A Landau-level droplet of seven bosons at L = 38 with Gaussian repulsion: bounds from smaller clusters

Seven bosons in the plane are restricted to one Landau level, with orbitals of angular momentum 0, 1, 2, … and total angular momentum L = 38, which leaves 5,102 states. A pair of relative angular momentum m (even) has the energy V_m = (9/10)^m, as for a Gaussian potential in the lowest level. Bound the least interaction energy E.

Bounds are rounded outwards (lower ones down, upper ones up), the certificate's constant down, and the first term of each S(x) up. Gaps come from the printed numbers.

The energy is Σ V_m n_m, where n_m ≥ 0 is the mean number of pairs with that m, so conditions on the n_m bound it from below. The m of the 21 pairs sum to 7/2 times the part of L that isn't in the centre of mass, so Σ m n_m ≤ 7·38/2 = 133, a mean m ≤ 19/3. The optimum, on the convex hull of V_m, is n₆ = 17.5 and n₈ = 3.5, with V₆ ≈ 0.5314 and V₈ ≈ 0.4305, so E ≥ 17.5·0.5314 + 3.5·0.4305 → 10.80.

The guiding-centre structure factor at wave number √x is a mean square. Averaged over directions, that says S(x) = 3.5 exp(x/2) + Σ n_m L_m(x) ≥ 0, with Laguerre's L_m. With the first term rounded up, that optimum has S(0.5) ≈ 4.5 + 17.5·(−0.504) + 3.5·(−0.498) ≈ −6.1. Imposing it at 19 points up to x = 5 gives 11.46, at n₀ ≈ 3.99, n₆ ≈ 1.55 and n₈ ≈ 15.46 (rounded afterwards). The rounded certificate is V_m ≥ 0.891 − 0.0508 m + 0.109 L_m(0.5) for m = 0, 2, …, 38, so E ≥ 21·0.891 − 0.0508·133 − 0.109·4.5 ≥ 11.46.

Clusters give another bound. Let e_k(M) be the least energy of k particles with angular momentum M. Any k of the seven have the same energy per pair as the whole, and a mean internal M ≤ 38(k − 1)/6, so the lower convex hull of e_k over all M ≤ 38 bounds that energy. Only M near the mean are listed, but the hull also takes in the others, bounded by diagonalization or by the hull for k − 1.
k = 3, mean M ≤ 38/3: for M = 8 to 17, e₃ ≥ 2.0283, 1.8906, 1.8745, 1.7533, 1.6209, 1.6209, 1.5152, 1.3897, 1.3897, 1.3093. The hull rests on M = 12 and 15, so E ≥ (21/3)·[(7/9)·1.6209 + (2/9)·1.3897] ≥ 10.98.
k = 4, mean M ≤ 19: for M = 14 to 24, e₄ ≥ 3.8177, 3.6907, 3.5473, 3.4957, 3.3779, 3.2611, 3.1273, 3.1047, 2.9939, 2.8878, 2.7622. The hull rests on M = 16 and 20, so E ≥ (21/6)·[(1/4)·3.5473 + (3/4)·3.1273] ≥ 11.31.
k = 5, mean M ≤ 76/3: for M = 21 to 30, e₅ ≥ 6.0703, 5.9339, 5.792, 5.6745, 5.5186, 5.4411, 5.3232, 5.1959, 5.0922, 4.9474. The hull rests on M = 25 and 30, so E ≥ (21/10)·[(14/15)·5.5186 + (1/15)·4.9474] ≥ 11.50.

From above, the best single configuration, in the orbitals 2¹ 6⁶ (exponents are occupations), has n₀, n₂, …, n₁₄ ≈ 4.70, 2.60, 3.41, 2.21, 2.85, 1.85, 3.38, 0 and, from all its unrounded n_m, E ≤ 13.05. Diagonalization gives 2.56, 2.31, 3.46, 3.04, 3.31, 3.63, 2.10, 0.48 and E ≤ 11.74.
bound | largest matrix | E ≥ | gap/11.74 | time
pairs | 1 | 10.80 | 8.0% | –
pairs and S(x) | 1 | 11.46 | 2.4% | 7 ms
k = 3 | 33 | 10.98 | 6.5% | 20 ms
k = 4 | 270 | 11.31 | 3.7% | 90 ms
k = 5 | 1469 | 11.50 | 2.0% | 3 s

For L = 35 to 40, the best of these methods, rerun at each L (reaching k = 5, 5, 5, 5, 4 and 4, with clusters capped at 1,600 states), put E in [12.04, 12.22], [11.86, 12.08], [11.68, 11.93], [11.50, 11.74], [11.29, 11.57], [11.15, 11.43].